Two-dimensional He: from a local energy fitted at a few configurations to a proof

Electrons 1 and 2 move in the xy plane around a fixed nucleus of charge 2. Their distances from it are a and b, and from each other u, and ∇ acts on the coordinates of both. E is the ground-state energy. In atomic units
  H = −∇²/2 + V, with V = −2/a − 2/b + 1/u.
A large variational calculation gives E ≈ −11.8998 (computed), and the continuum starts at −8. The task is to prove a lower bound without a basis set.

Use Hylleraas's coordinates s = a + b, t = a − b and u. Let p = ab, and let c = (a² + b² − u²)/(2ab) be the cosine of the angle at the nucleus. So V = 1/u − 2s/p, and the configurations are |t| ≤ u ≤ s. The lowest state is unique and has no nodes, so it is a function of s, t and u that is even in t. With Δ = ∇²,
  |∇s|² = 2, |∇t|² = 2, |∇u|² = 2, ∇s·∇t = 0, ∇s·∇u = s(1 − c)/u, ∇t·∇u = t(1 + c)/u, Δs = s/p, Δt = −t/p, Δu = 2/u.

The local energy of φ = exp(−S) is
  W = Hφ/φ = V + ΔS/2 − |∇S|²/2.
For any state ψ of this form, integration by parts gives ⟨ψ|H − W|ψ⟩ = ∫|∇ψ − ψ∇φ/φ|²/2 ≥ 0, so E ≥ inf W (Barta's inequality). Here S must be finite inside the region. It may have cusps, but no kink across a surface, which would add a delta function to W. It is easy to choose the coefficients that maximize the lowest W on a sample of configurations, but that proves nothing, since the optimum tends to push W down wherever it is not sampled. So minimize W numerically to find a counterexample, a simple configuration where W is lower, add it to the sample, and optimize again. The coefficients are rounded one at a time, optimizing the rest again. Rounding can lower W a little. The final bound is a round number just below inf W, and its gap to E comes from the printed numbers. Where W can diverge, the constraint is that its leading coefficient is not negative. Limits are for ε → 0⁺.

Take S = αs + βu + γt²/s + δ ln(3 + s + u), for which
  W = 2γ/s + 2γt²/s³ + (β + 1)/u + (α − 4)s/(2p) − 3γt²/(2sp) − 4γ²t²/s² + δ/(u(3 + s + u)) + δs/(2p(3 + s + u)) − 2δ/(3 + s + u)² − δs(1 − c)/(u(3 + s + u)²) − (α − γt²/s² + δ/(3 + s + u))² − (β + δ/(3 + s + u))² − s(1 − c)(α − γt²/s² + δ/(3 + s + u))(β + δ/(3 + s + u))/u − 2γt²(1 + c)(β + δ/(3 + s + u))/(su).
The last two terms of S were picked by scanning about 60 simple ones, with constants sized from the variational wave function. That scan already optimized S over all configurations, and proved E ≥ −13.91 with
  S = 3.5s − 0.2u − 0.17t²/s + 0.6 ln(3 + s + u).
Here the coefficients are found again from a sample, and the known optimum's gap to E sets how finely to round, and when to stop.

Begin with a sample of typical configurations, drawn at random from the variational wave function and moved to the nearest points of a coarse grid:
  s = 0.2, t = 0.1, u = 0.2 (in line on opposite sides of the nucleus): W ≈ −48.333 + 13.333α + 5β + 2.5γ + 5.0461δ − (α + β − 0.25γ + 0.58824δ)² − (γ)²
  s = 0.3, t = 0.2, u = 0.3 (in line on opposite sides of the nucleus): W ≈ −44.667 + 12α + 3.3333β − 6.3704γ + 3.9506δ − (α + β − 0.44444γ + 0.55556δ)² − (1.3333γ)²
  s = 0.54, t = 0.4, u = 0.5 (112° apart as seen from the nucleus): W ≈ −30.83 + 8.207α + 2β − 7.773γ + 2.313δ − (α + 0.7386β − 0.5487γ + 0.4303δ)² − (0.6741β + 0.5557γ + 0.1669δ)² − (1.373γ)²
  s = 0.2, t = 0, u = 0.2 (in line on opposite sides of the nucleus): W ≈ −35 + 10α + 5β + 10γ + 4.0657δ − (α + β + 0.58824δ)²
  s = 0.4, t = 0.1, u = 0.3 (94° apart as seen from the nucleus): W ≈ −18 + 5.3333α + 3.3333β + 4.3125γ + 2.0924δ − (α + 0.71111β − 0.0625γ + 0.46246δ)² − (0.70308β + 0.11062γ + 0.19002δ)² − (0.48761γ)²
  s = 0.9, t = 0.2, u = 0.3 (30° apart as seen from the nucleus): W ≈ −6.017 + 2.338α + 3.333β + 1.986γ + 1.215δ − (α + 0.1948β − 0.04938γ + 0.2845δ)² − (0.9808β + 0.2825γ + 0.2335δ)² − (0.3431γ)²
The last was added because the fit to the others overshot the computed E by too much.

Round 1. The best coefficients for the sample are about δ = −34, γ = 0.53, β = 8.5 and α = 12.59, and the lowest W in it is then −9.51. That is above the computed E, so W must be lower somewhere else.
A counterexample is s = 2ε, t = ε, u = ε (both at the nucleus, in line on the same side of the nucleus), where
  εW → 4α/3 + β + γ/4 + 7δ/9 − 13/3.
With these coefficients that is −5.4, so W → −∞. Add it to the sample.

Round 2. The best coefficients for the sample are about δ = −1.9, γ = −0.18, β = 0.2 and α = 4.25, and the lowest W in it is then −12.29.
A counterexample is s = ε, t = 0, u = ε (both at the nucleus, in line on opposite sides of the nucleus), where
  εW → 2α + β + 2γ + δ − 7.
With these coefficients that is −0.56, so W → −∞. Add it to the sample.

Round 3. The best coefficients for the sample are about δ = −1.6, γ = 0.065, β = −0.04 and α = 4.26, and the lowest W in it is then −12.56.
A counterexample is s = ε + ε², t = ε, u = ε (both at the nucleus, in line on the same side of the nucleus), where
  ε²W → α − 3γ + δ/3 − 4.
With these coefficients that is −0.47, so W → −∞. Add it to the sample.

Round 4. The best coefficients for the sample are about δ = −0.18, γ = −0.075, β = −0.34 and α = 3.84, and the lowest W in it is then −12.58.
A counterexample is s = 2ε, t = ε, u = 2ε (both at the nucleus, in line on opposite sides of the nucleus), where
  εW → 4α/3 + β/2 + γ/4 + 11δ/18 − 29/6.
With these coefficients that is −0.012, so W → −∞. Add it to the sample.

Round 5. The best coefficients for the sample are about δ = 0.041, γ = −0.096, β = −0.39 and α = 3.771, and the lowest W in it is then −12.58.
A counterexample is s = 1.5ε, t = 0.5ε, u = 1.5ε (both at the nucleus, in line on opposite sides of the nucleus), where
  εW → 3α/2 + 2β/3 + 53γ/54 + 13δ/18 − 16/3.
With these coefficients that is −0.0014, so W → −∞. Add it to the sample.

Round 6. The best coefficients for the sample are about δ = 0.025, γ = −0.093, β = −0.38 and α = 3.78, and the lowest W in it is then −12.58.
A counterexample is s = 1/ε + 0.5, t = 1/ε, u = 1/ε (electron 1 far away, in line on the same side of the nucleus), where
  W tends to about −8 + 2α − 6γ − (α − γ)² − (β + 2γ)².
With these coefficients that is −15.20. Add it to the sample.

Round 7. The best coefficients for the sample are about δ = 2.6, γ = −0.065, β = −1.3 and α = 2.95, and the lowest W in it is then −12.85.
A counterexample is s = 1/ε + ε, t = 1/ε, u = 1/ε (electron 2 at the nucleus, electron 1 far away, in line on the same side of the nucleus), where
  εW → α − 3γ − 4.
With these coefficients that is −0.86, so W → −∞. Add it to the sample.

Round 8. The best coefficients for the sample are about δ = 0.85, γ = −0.18, β = −0.29 and α = 3.46, and the lowest W in it is then −13.67.
No configuration is much lower now. With S = 3.46s − 0.29u − 0.18t²/s + 0.85 ln(3 + s + u), the inequality W ≥ −14, with its denominators cleared, was verified rigorously for all configurations by Bernstein subdivision. That proves E ≥ −14, which leaves a gap of 2.1 to the computed E. This bound is worse than the −13.91 that the scan had already proved. Without rounding, the lowest W in the sample could reach −13.67 (computed). So no coefficients can give more than about that, and the rest of the gap needs more terms.